Frustrating spins 2 on a centred tetrahedron

All 5 sites have spin s = 2. H = Σ J Sᵢ·Sⱼ over 10 bonds:
J = 2 on 1–2, 1–4, 2–3, 3–4
J = 1 on 2–5, 4–5
J = x on 1–3, 1–5, 2–4, 3–5
As x rises from 0, bound the first point x* at which the ground state's total spin changes.

Bounds are rounded outwards (lower ones down, upper ones up), and the intercepts and slopes of the states' lines are rounded up. Percentages come from the printed bounds.

Write H = A + xB. For x ≤ 0, Lieb–Mattis applies to the sublattices {1,3,5} and {2,4}, of spins 3×2 = 6 and 2×2 = 4, so S = 2. Let E be the lowest energy with S = 2, and F that of the other 10 sectors. Certified diagonalization (<0.1 s) gives, at x = 0:
S | multiplets | energy ≥ | slope ⟨B⟩ ≤
0 | 16 | −37.001 | 5.001
1 | 45 | −41.946 | 9.734
2 | 65 | −46.919 | 15.816
3 | 70 | −42.246 | 15.584
4 | 64 | −35.927 | 15.360
5 | 51 | −27.891 | 15.202
The 5 sectors left out have energy ≥ −18.073.

Split B into solvable pieces, with S(…) summing spins:
  0.5 S(1,3,5)² ≥ 0
  S₂·S₄ ≥ −2×(2 + 1) = −6
Subtract the squares' s(s+1) terms, 1.5×6 = 9. So B ≥ −6 − 9 = −15. By Weyl, F ≥ −42.246 − 15x while E's state at x = 0 gives E ≤ −46.918 + 15.816x, so x* ≥ 4.672/30.816 ≥ 0.151.

E and F are concave, so they lie above their chords and below their states' lines ⟨A⟩ + x⟨B⟩. The spin holds while one of E's lines is under F's chords, and has changed once one of F's lines is under E's chords. A coarse scan first finds the spin changed at x = 1, so start there.
x = 1: E ≥ −32.001 with line −39.999 + 8.001x, and F ≥ −33.001 (S = 1) with line −39.499 + 6.501x.
  −46.918 + 15.816x minus F's chord is −4.672 at 0 and 1.899 at 1, so x* ≥ 1×4.672/6.571 ≥ 0.71.
  −39.499 + 6.501x minus E's chord is 7.42 at 0 and −0.997 at 1, so x* ≤ 1×7.42/8.417 ≤ 0.89.
x = 0.8: E ≥ −34.514 with line −46.172 + 14.574x, and F ≥ −34.497 (S = 1) with line −41.117 + 8.276x.
  [0, 0.8] is safe: at worst, at 0.8, −34.512 < −34.497.
  −46.172 + 14.574x minus F's chord is −0.0158 at 0.8 and 1.403 at 1, so x* ≥ 0.8 + 0.2×0.0158/1.4188 ≥ 0.8022.
  −41.117 + 8.276x minus E's chord is 0.0178 at 0.8 and −0.84 at 1, so x* ≤ 0.8 + 0.2×0.0178/0.8578 ≤ 0.8042.

So 0.8022 ≤ x* ≤ 0.8042. The width is 0.25% of the lower end, and Weyl's bound reached 19% of that end. To first order in x, S = 1 would cross at (−41.946 + 46.919)/(15.816 − 9.734) ≈ 0.818. Classical spins start to cant near 0.800. Further diagonalization finds a ground state with S = 1 at x = 0.806 and 1; S = 2 at x = 1.5; S = 0 or 1 (tied to rounding) at x = 2; S = 0 at x = 3, 5 and 10.